Density-matrix conditions for p-phenylenediamine in the Hubbard model

The molecule is C₆H₈N₂, with the SMILES Nc1ccc(N)cc1. Its eight heavy atoms, numbered in that order, have one π orbital each, and the eight bonds are 1–2–3–4–5–6, 7–8, 2–8 and 5–7. The Hamiltonian is H = −t Σ hᵢⱼ + Σ εᵢnᵢ + U Σ nᵢ↑nᵢ↓, where hᵢⱼ = Σσ (c†ᵢσ cⱼσ + h.c.) hops along a bond. Here t = 1 and U = 3, so energies are in units of t. The site energy εᵢ is −3 on nitrogens 1 and 6, and 0 elsewhere.

We bound E₀, the lowest energy of this finite lattice model with 10 π electrons and any spin, by minimizing ⟨H⟩ under conditions that every two-electron density matrix obeys. The dual solutions are verified in interval arithmetic.

Bounds are rounded outwards (lower ones down, upper ones up). Gaps, gains and their percentages come from the printed numbers.

The Hückel levels are −3.391, −3.346, −1.773, −1, −0.722, 1, 1.164 and 2.069, so 10 free electrons close a shell below a gap of 1.722. The best determinant found, which breaks spin symmetry with |n↑ − n↓| up to 0.52, gives E₀ ≤ −10.274 and a Lanczos vector of spin 0 over 3136 determinants gives E₀ ≤ −11.047, a correlation energy of 0.773.

Averaged over spin rotations and the four permutations of the atoms that preserve H, the one- and two-electron density matrices have 334 distinct entries, which fix ⟨H⟩ and are tied by ⟨Σnᵢ⟩ = 10 and ⟨c†c(Σnᵢ − 10)⟩ = 0. Condition D asks for ⟨A†A⟩ ≥ 0 for every combination A of products cc, which gives blocks of 36 singlet and 28 triplet pairs. Alone, it lets all 45 electron pairs take the ground state of two electrons with the one-body terms divided by 9. That energy is at least −0.7488 for a singlet and −0.7487 for a triplet, so E₀ ≥ 45×(−0.7488) = −33.6960. This puts 5.32 electrons in one orbital.

Q does the same for c†c†, and G for c†c less a constant, with 64 charge and 64 spin operators. T1 and T2 ask for ⟨A†A + AA†⟩ ≥ 0 with A made of ccc or of c†cc, in which three-electron terms cancel; T2 has 512 spin-½ and 224 spin-3/2 operators. Symmetry splits the blocks further.

conditions | largest block | seconds | E₀ ≥ | gap/correlation energy
DQ | 14 | 0.2 | −12.051 | 130%
DG | 20 | 0.6 | −11.276 | 30%
DQG | 20 | 0.7 | −11.175 | 17%
DQG + T1 | 47 | 2.0 | −11.084 | 4.8%
DQG + T2 terms within a bond | 20 | 0.7 | −11.175 | 17%
DQG + T2 terms on any two atoms | 54 | 1.2 | −11.129 | 11%
DQG + T1 + T2 | 144 | 14 | −11.061 | 1.8%

The optima found violate the missing conditions by these lowest eigenvalues, for A with a unit vector of coefficients over distinct products of spin orbitals.

optimum | Q (singlet, triplet) | G (charge, spin) | T1 (spin ½, 3/2) | T2 (spin ½, 3/2)
D | −4.0, −4.0 | −20, −21 | −4.0, −4.0 | −21, −21
DQ | imposed | −0.33, −0.33 | −0.12, −0.059 | −0.40, −0.33
DG | −0.049, −0.013 | imposed | −0.044, −0.024 | −0.065, −0.043
DQG | imposed | imposed | −0.020, −0.021 | −0.038, −0.029
DQG + T1 | imposed | imposed | imposed | −0.0041, −0.0029

A most violated T2 operator at the DQG optimum has 1%, 36% and 63% of its weight on one, two and three atoms. Of the 0.114 that T1 and T2 gain together, T1 alone brings 80% and T2 within bonds 0%. Taking one block out of DQG lowers its unrounded bound by 0.190 for G's spin block, 0.116 for G's charge block, 0.065 for Q's singlets, 0.023 for D's singlets and 0.003 for Q's triplets, and by under 0.001 for D's triplets. Some of the uncertified optimal moments compare with the symmetry-averaged trial state's as follows.

moment | DQ | DQG | all five | trial state
⟨n₁⟩ | 1.911 | 1.911 | 1.908 | 1.909
⟨n₂⟩ | 1.019 | 1.012 | 1.011 | 1.011
⟨n₃⟩ | 1.035 | 1.038 | 1.040 | 1.040
⟨n₁↑n₁↓⟩ | 0.911 | 0.912 | 0.909 | 0.910
⟨n₂↑n₂↓⟩ | 0.106 | 0.156 | 0.165 | 0.166
⟨n₃↑n₃↓⟩ | 0.109 | 0.155 | 0.167 | 0.168
⟨h₁₂⟩ | 0.568 | 0.577 | 0.587 | 0.586
⟨h₂₃⟩ | 1.116 | 1.121 | 1.128 | 1.130
⟨h₃₄⟩ | 1.200 | 1.167 | 1.184 | 1.188
⟨S₁·S₂⟩ | −0.045 | −0.028 | −0.031 | −0.031
⟨S₂·S₃⟩ | −0.430 | −0.269 | −0.253 | −0.251
⟨S₃·S₄⟩ | −0.486 | −0.290 | −0.285 | −0.285
natural occupation 4 | 1.883 | 1.859 | 1.867 | 1.871
natural occupation 5 | 1.882 | 1.845 | 1.852 | 1.856
natural occupation 6 | 0.118 | 0.162 | 0.156 | 0.150
natural occupation 7 | 0.118 | 0.141 | 0.131 | 0.126

As the electron number N varies, the first three rungs give these lower bounds.

N | best determinant | trial spin | E₀ ≤ | DQ | DG | DQG | last gap/correlation energy
8 | −12.068 | 0 | −12.806 | −13.885 | −13.173 | −12.935 | 17%
9 | −11.259 | 1/2 | −12.033 | −13.132 | −12.506 | −12.225 | 25%
10 | −10.274 | 0 | −11.047 | −12.051 | −11.276 | −11.175 | 17%
11 | −7.729 | 1/2 | −8.321 | −9.103 | −8.927 | −8.537 | 36%
12 | −4.854 | 1 | −5.248 | −5.663 | −5.973 | −5.390 | 36%